Testing whether energies add for a three-term power-law potential in three dimensions

(a) A particle in three dimensions has H = −∇² + V with V = 9r² + r/2 − 1/r (ħ²/2m = 1). E₀ is its lowest energy. The ground state has no node, so work among radial states. Here ∇²ψ = ψ″ + 2ψ′/r, with weight r². Let e₁ and e₂ be the corresponding energies with V replaced by V₁ = −1/r and by V₂ = 9r² + r/2. Prove or refute the claim E₀ ≥ e₁ + e₂.
(b) As in (a), with V = 9r² + r/2 − 6/r and V₁ = −6/r.

Bounds are rounded outwards (lower ones down, upper ones up). Percentages and bounds on e₁ + e₂ come from the rounded numbers as printed.

(a) Adding the two Hamiltonians counts the kinetic energy twice, so the claim is not automatic. For real W(r), integrating ‖ψ′ + Wψ‖² by parts gives H = A†A + U, with A = d/dr + W and U = V + div W − W², where div W = W′ + 2W/r (it is enough to treat ψ that vanish near r = 0). As A†A ≥ 0, H ≥ inf U, and a number lies under U if the difference can be written with no negative term.

For V₁. With W = a, U = −a² + (2a − 1)/r, and inf U is largest near a = 0.500. For W = 1/2,
  div W = 1/r and W² = 1/4
  U = −1/4
so e₁ ≥ −1/4 = −0.25.

For V₂. With W = ar, U = (9 − a²)r² + r/2 + 3a, and inf U is largest near a = 3.00. For W = 3r,
  div W = 9 and W² = 9r²
  U = r/2 + 9
  U − 9 = r/2 ≥ 0
so e₂ ≥ 9.

For V. The state ψ = e^(−a²r²/2) has ⟨rⁿ⁺²⟩/⟨rⁿ⟩ = (n + 3)/(2a²) and ⟨r⟩ = 2/(√π·a), and kinetic energy 3a²/2. So ⟨H⟩ = 3a²/2 + 27/(2a²) + 1/(√π·a) − 2a/√π, which has a minimum near a = 1.85, and a = 9/5 gives E₀ ≤ 243/50 + 25/6 + 5/(9√π) − 18/(5√π) < 7.31.

So E₀ ≤ 7.31 < 8.75 ≤ e₁ + e₂, and the claim is false. Numerically (uncertified) e₁ ≈ −0.250, e₂ ≈ 9.324 and E₀ ≈ 7.267, so the sum is off by 35% of the kinetic energy (5.17).

(b) For V₁. With W = a, U = −a² + (2a − 6)/r, and inf U is largest near a = 3.00. For W = 3,
  div W = 6/r and W² = 9
  U = −9
so e₁ ≥ −9.

For V₂. With W = ar, U = (9 − a²)r² + r/2 + 3a, and inf U is largest near a = 3.00. For W = 3r,
  div W = 9 and W² = 9r²
  U = r/2 + 9
  U − 9 = r/2 ≥ 0
so e₂ ≥ 9.

For V. The state ψ = e^(−ar) has ⟨rⁿ⁺¹⟩/⟨rⁿ⟩ = (n + 3)/(2a), and kinetic energy a². So ⟨H⟩ = a² + 27/a² + 3/(4a) − 6a, which has a minimum near a = 3.61, and a = 7/2 gives E₀ ≤ 49/4 + 108/49 + 3/14 − 21 = −1241/196 < −6.33.

So E₀ ≤ −6.33 < 0.00 ≤ e₁ + e₂, and the claim is false. Numerically (uncertified) e₁ ≈ −9.000, e₂ ≈ 9.324 and E₀ ≈ −6.524, so the sum is off by 54% of the kinetic energy (12.6).